Magnetization steps of spins 1 on a pentagonal bipyramid

All 7 sites have spin s = 1. H = Σ J Sᵢ·Sⱼ over 15 bonds:
J = 2 on 1–2, 1–5, 2–3, 3–4, 4–5
J = 1 on 1–6, 1–7, 2–6, 2–7, 3–6, 3–7, 4–6, 4–7, 5–6, 5–7
Bound the lowest energy E(S) of each total spin. With M the total Sᶻ, which M are provably the ground state's in H − hM?

Bounds on E(S) are rounded outwards (lower ones down, upper ones up), and the largest ε is rounded up. Gaps, steps and percentages come from the printed numbers.

The polarized state has E(7) = 5×2 + 10×1 = 20. A magnon Σ uᵢS⁻ᵢ lowers this by ε if εuᵢ = Σⱼ J sⱼ(uᵢ − uⱼ). Here Σⱼ J sⱼ is 6 on {1…5} and 5 on {6,7}, which leads to ε(ε − 5)(ε − 7)(ε² − 14ε + 44)² = 0. The largest ε is the top root of ε² − 14ε + 44, just under 9.2361 (2-fold). With each spin split into 2s spins 1/2, magnons are bosons whose hard cores and SᶻSᶻ repulsion (J > 0) only raise the energy, so E(7 − k) ≥ 20 − 9.2361k, and ε is the saturation field.

For S = 2, split H − 2.5M into solvable pieces and their symmetry images, whose minima add up to a lower bound. S(A) sums the spins on the sites A, and a ⊗ b → c gives the sizes of two spins and of their sum. M′ is a piece's own M:
  0.25 S₁·S₂ − 0.25M′ is least at 1 ⊗ 1 → 0: 0.25×(−2) − 0.25×0 = −0.5; likewise S₁·S₅, S₂·S₃, S₃·S₄ and S₄·S₅
  0.375 S₁·S(2,5) is least at 1 ⊗ 2 → 1: 0.375×(−3) = −1.125; likewise S₂·S(1,3), S₃·S(2,4), S₄·S(3,5) and S₅·S(1,4)
  0.25 S(1,2,6)² − 0.5M′ is least at spin 0: 0.25×0 − 0.5×0 = 0 [10 images]
Bonds in several pieces get their full J: 2×0.5 + 2×0.375 + 0.25 = 2 on 1–2; 2×0.5 = 1 on 1–6 (and bonds equivalent by symmetry). The pieces' fields total 4×0.5 + 2×0.25 = 2.5 on 1…5; 5×0.5 = 2.5 on 6, 7. Subtract the squares' s(s+1) terms, 15. The sum is −5×0.5 − 5×1.125 − 15 = −23.125, so at M = S, E(S) ≥ −23.125 + 2.5S.

A moment bound minimizes ⟨H⟩ requiring only ⟨O†O⟩ ≥ 0 for spin polynomials O of a given degree (at degree 3, scalars and vectors on connected sites), and that S² acts as S(S+1) in the moments used. From degree 2 it also uses two facts about a sector's lowest state: ⟨[H, Sᵢ·Sⱼ×Sₖ]⟩ = 0, and ⟨[O, [H, O]]⟩ ≥ 0 for O = Σ c Sᵢ·Sⱼ. At S = 2 the sizes are 4 (<0.1 s), 29 (<0.1 s) and 125 (0.3 s) moments. Certified bounds on E(S), with the pieces retuned for each S:
S | multiplets | magnons ≥ | pieces ≥ | degree 1 ≥ | degree 2 ≥ | degree 3 ≥ | trial ≤
6 | 6 | 10.763 | 10.000 | 3.802 | 10.223 | 10.763 | 10.764
5 | 21 | 1.527 | 0.000 | −3.612 | 2.007 | 2.522 | 2.764
4 | 49 | −7.709 | −8.000 | −9.577 | −4.665 | −4.201 | −3.841
3 | 84 | −16.945 | −13.750 | −14.090 | −9.705 | −9.410 | −9.133
2 | 105 | −26.181 | −18.125 | −17.149 | −13.108 | −13.063 | −13.062
1 | 91 | −35.417 | −20.625 | −18.734 | −14.702 | −14.337 | −14.133
0 | 36 | −44.653 | −22.500 | −18.392 | −14.662 | −14.012 | −13.841

Relative to the spectrum's width, about 20 + 14.133 = 34.133, the worst gaps to the trial energies are 90% for magnons (at S = 0), 25% for pieces (at S = 0), 20% for degree 1 (at S = 6), 2.4% for degree 2 (at S = 4) and 1.1% for degree 3 (at S = 4).

M = S is lowest wherever its trial energy − hS is below the lower bound − hS′ of every other spin S′. That proves these steps below saturation:
  M = 1 between h = 0 and −13.063 + 14.133 = 1.07
  M = 2 between h = −13.062 + 14.337 = 1.275 and −9.41 + 13.062 = 3.652
  M = 3 between h = −9.133 + 13.063 = 3.93 and −4.201 + 9.133 = 4.932
  M = 4 between h = −3.841 + 9.41 = 5.569 and 2.522 + 3.841 = 6.363
  M = 5 between h = 2.764 + 4.201 = 6.965 and 10.763 − 2.764 = 7.999
  M = 6 between h = 10.764 − 2.522 = 8.242 and 20 − 10.764 = 9.236
The widest of these, at 2/7 of the full M, spans 26% of the saturation field. With the upper and lower bounds swapped, the same test shows that S = 0 is never lowest at any h ≥ 0.